Weighted clusters for the spin-1/2 XXZ model on a 1/8-depleted face-centred cubic lattice, J = (1, 1), Δ = 1.5

Spins 1/2 sit on an infinite face-centred cubic lattice with 1/8 of its sites removed. Its 3D cell has seven sites (A, B1 to B6), and B2(0,1,1) is B2 shifted by (0,1,1) cells. Each cell's 36 bonds form two symmetry classes:
class 1, J₁ = 1: B1–B2, B1–B2(0,1,1), B1–B3, B1–B3(0,1,0), B1–B4, B1–B4(1,0,0), B1–B6, B1–B6(1,0,1), B2–B3, B2–B3(0,0,−1), B2–B5, B2–B5(1,0,0), B2–B6, B2–B6(1,−1,0), B3–B4, B3–B4(1,−1,0), B3–B5, B3–B5(1,0,1), B4–B5, B4–B5(0,1,1), B4–B6, B4–B6(0,0,1), B5–B6, B5–B6(0,−1,0) (making a connected net)
class 2, J₂ = 1: A–B1(−1,0,0), A–B1(0,−1,0), A–B2(−1,0,0), A–B2(0,0,1), A–B3, A–B3(−1,0,0), A–B4, A–B4(0,−1,0), A–B5, A–B5(0,0,1), A–B6(0,−1,0), A–B6(0,0,1) (making a connected net)
H = Σ J (SˣᵢSˣⱼ + SʸᵢSʸⱼ + Δ SᶻᵢSᶻⱼ) counts each bond once, with Δ = 1.5 and ħ = 1. Bound the ground-state energy per site, e.

Bounds are rounded outwards (lower ones down, upper ones up). Unless stated otherwise, gaps and percentages come from the printed numbers.

Let t₁, t₂ be the means of ⟨SˣSˣ + SʸSʸ⟩ over each class and z₁, z₂ those of ⟨SᶻSᶻ⟩ over each class. Then e = (24/7)t₁ + (12/7)t₂ + (36/7)z₁ + (18/7)z₂. One bond splits by its total Sᶻ, with levels −0.875, 0.125, 0.375. Term by term, e ≥ −(36/7) × 0.875 = −4.5000.

Any state bounds e from above. These repeat a unit along the given cell vectors, perhaps with commuting or disjoint gates on top, so that interval arithmetic can evaluate them on the infinite lattice.
optimized unit | repeated by | e ≤
seven unentangled spins | (1,0,0) (0,1,0) (0,0,1) | −0.65 + 10⁻⁶
seven spins with 36 commuting gates exp(−iθSᶻSᶻ), one a bond, in local axes | (1,0,0) (0,1,0) (0,0,1) | −0.7843
one 15-site and one 13-site cluster | (1,0,0) (1,−1,1) (0,2,2) | −0.7331
one 14-site cluster joined by two 4-site and two 3-site gates | (1,0,0) (0,1,2) (0,1,0) | −0.7741

For Anderson's cluster bound, spread one cell's total couplings, 24 for t₁, 12 for t₂, 36 for z₁ and 18 for z₂, over the matching terms in a cluster, to make an operator W. Averaged over its symmetry copies, ⟨W⟩ = 7e in the ground state, so e ≥ λ/7 for its lowest eigenvalue λ. The weights can be tuned, and other terms added with weights that cancel over equivalent places, since neither changes that average. These are six of 50 clusters tried with tuned weights, each the best trade-off of bound and simplicity in its size range, except V, picked as a weaker contrast:
I, a tetrahedron with one of its 21 neighbours: B1, B2, B3, A(1,0,0), B4
II, a tetrahedron with three of its 21 neighbours: B1, B2, B3, A(1,0,0), A(0,0,−1), B5, B6
III, a class-1 triangle with six of its 18 neighbours: B1, B2, B6, B3, B4, B5, A(1,0,0), A(0,1,0), A(0,0,−1)
IV, a class-1 square with eight of its 22 neighbours: B1, B2, B5, B4, B3, B6, A, A(0,1,0), A(1,0,0), A(0,0,−1), B1(−1,0,0), B5(0,1,1)
V, a class-1 square with eight of its 21 neighbours: B1, B2, B5(1,0,0), B4(1,0,0), B6, B3(0,1,0), B3(0,0,−1), B6(1,0,0), A(0,1,0), A(0,0,−1), A(1,1,0), A(1,0,−1)
VI, a class-1 square with ten of its 22 neighbours: B1, B2, B5, B4, B3, B6, A, A(0,1,0), B1(−1,0,0), B5(0,1,1), B6(0,0,1), B3(−1,1,0), A(1,0,0), A(0,0,−1)

The table has certified lower bounds on e, with the number of free weights in brackets. The gap is from a row's best bound to the best trial state's energy, relative to that energy's magnitude, 0.7843.
cluster | sites | bonds by class | equal weights | tuned weights | added pair terms | added four-site terms | gap | seconds
I | 5 | 5+3 | −1.5418 | −1.3251 (6) | none free | −1.2388 (9) | 58% | <0.1
II | 7 | 8+6 | −1.3694 | −1.1234 (6) | none free | −1.0862 (27) | 38% | 0.3
III | 9 | 12+9 | −1.1082 | −1.0795 (6) | −1.0712 (8) | −1.0662 (127) | 36% | 2
IV | 12 | 14+14 | −1.1956 | −1.0348 (24) | −1.0302 (48) | not run | 31% | 3
V | 12 | 12+12 | −1.3815 | −1.3307 (4) | −1.3255 (8) | not run | 69% | 1
VI | 14 | 20+16 | −1.1026 | −0.9606 (20) | −0.9474 (36) | not run | 21% | 14
On VI, tuned weights close 45% of the gap from −1.1026 and added pair terms 4.1%. The 9 sites of III beat the 12 of V by 0.2593.

Number the sites of III from 1 to 9. Each row's terms share its weight evenly.
for | terms | equal weight | mean in a ground state of that W | tuned weight
t₁ | 1–2, 1–3, 2–3 | 6 | −0.135 | 9.3
t₁ | 1–4, 1–5, 2–4, 2–6, 3–5, 3–6 | 12 | −0.075 | 12.2
t₁ | 4–5, 4–6, 5–6 | 6 | −0.129 | 2.5
t₂ | 1–7, 1–8, 2–7, 2–9, 3–8, 3–9 | 8 | −0.103 | 9.2
t₂ | 4–7, 5–8, 6–9 | 4 | −0.227 | 2.8
z₁ | 1–2, 1–3, 2–3 | 9 | −0.074 | 13.5
z₁ | 1–4, 1–5, 2–4, 2–6, 3–5, 3–6 | 18 | −0.048 | 19.3
z₁ | 4–5, 4–6, 5–6 | 9 | −0.071 | 3.2
z₂ | 1–7, 1–8, 2–7, 2–9, 3–8, 3–9 | 12 | −0.061 | 13.5
z₂ | 4–7, 5–8, 6–9 | 6 | −0.107 | 4.5
Equal weights let t₂ be −0.227 on 4–7 but −0.103 on the equivalent 1–7. Tuning gives these two terms the weights 0.93 and 1.5, and both means become −0.077 in a mixture of the tuned W's lowest states. For total Sᶻ = 1/2, 3/2, 5/2, 7/2, 9/2, W's lowest levels are −7.5593, −7.3442, −4.7229, 1.7640, 13.5000. With these rounded weights, interval Cholesky factorization proves W ≥ −7.5594, so e ≥ −1.0800. The table's −1.0795 comes from a separate certificate, with the weights tuned to seven decimals.

That optimum still tells apart operators that the lattice makes equivalent. Added terms equalize the sets (a) and (b) in turn.
set | added terms | mean just before its turn | weight
(a) | SˣSˣ + SʸSʸ on 1–9, 2–8, 3–7 | 0.053 | 1.3
(a) | SˣSˣ + SʸSʸ on 4–8, 4–9, 5–7, 5–9, 6–7, 6–8 | 0.013 | −1.3
(b) | Sᶻ₃Sᶻ₇, Sᶻ₂Sᶻ₈, Sᶻ₁Sᶻ₉ | 0.034 | 1.4
(b) | Sᶻ₅Sᶻ₇, Sᶻ₆Sᶻ₇, Sᶻ₄Sᶻ₈, Sᶻ₆Sᶻ₈, Sᶻ₄Sᶻ₉, Sᶻ₅Sᶻ₉ | 0.012 | −1.4
The ten earlier weights are now 8.9, 12.2, 2.9, 9.6, 2.4, 13.8, 19, 3.2, 13.9, 4.1. With this rounding, W ≥ −7.5015, so e ≥ −1.0717, a gain of 0.0083. With unrounded weights, the two steps bring 62% and 38% of the gain. The table's −1.0712 comes from a separate certificate, with the weights tuned to seven decimals.

The best lower bound is the table's entry for VI with added pair terms, whose certificate isn't printed. So −0.9474 ≤ e ≤ −0.7843, which is 0.1343 to 0.2974 below the unentangled state's −0.65.
uncertified mean | optimum of cluster VI | best trial state | difference × coefficient in e
t₁ | −0.0883 | −0.0496 | 0.1327
t₂ | −0.0988 | −0.0458 | 0.0909
z₁ | −0.0640 | −0.0729 | −0.0458
z₂ | −0.0568 | −0.0626 | −0.0149
The last column adds up to 0.1629, which differs from cluster VI's gap of 0.1631 owing to rounding.

Retuning cluster IV, without added terms, at other values of Δ gives these bounds, beside its uncertified means:
Δ | e ≥ | t₁ | t₂ | z₁ | z₂
0 | −0.6195 | −0.12 | −0.12 | −0.04 | −0.04
0.5 | −0.7417 | −0.14 | −0.08 | −0.06 | −0.03
1 | −0.8819 | −0.14 | −0.07 | −0.07 | −0.04
2 | −1.1988 | −0.12 | −0.07 | −0.07 | −0.05
2.5 | −1.3718 | −0.11 | −0.07 | −0.08 | −0.05
3.5 | −1.7419 | −0.08 | −0.08 | −0.08 | −0.07
Used as a trial state at another Δ, the original ground state has energy e + ((24/7)z₁ + (12/7)z₂)(Δ − 1.5), which can't be below that row's bound. Since e ≤ −0.7843, Δ = 3.5 gives (24/7)z₁ + (12/7)z₂ ≥ (−1.7419 + 0.7843)/2 ≥ −0.479 and Δ = 0 gives (24/7)z₁ + (12/7)z₂ ≤ (−0.6195 + 0.7843)/(−1.5) ≤ −0.109.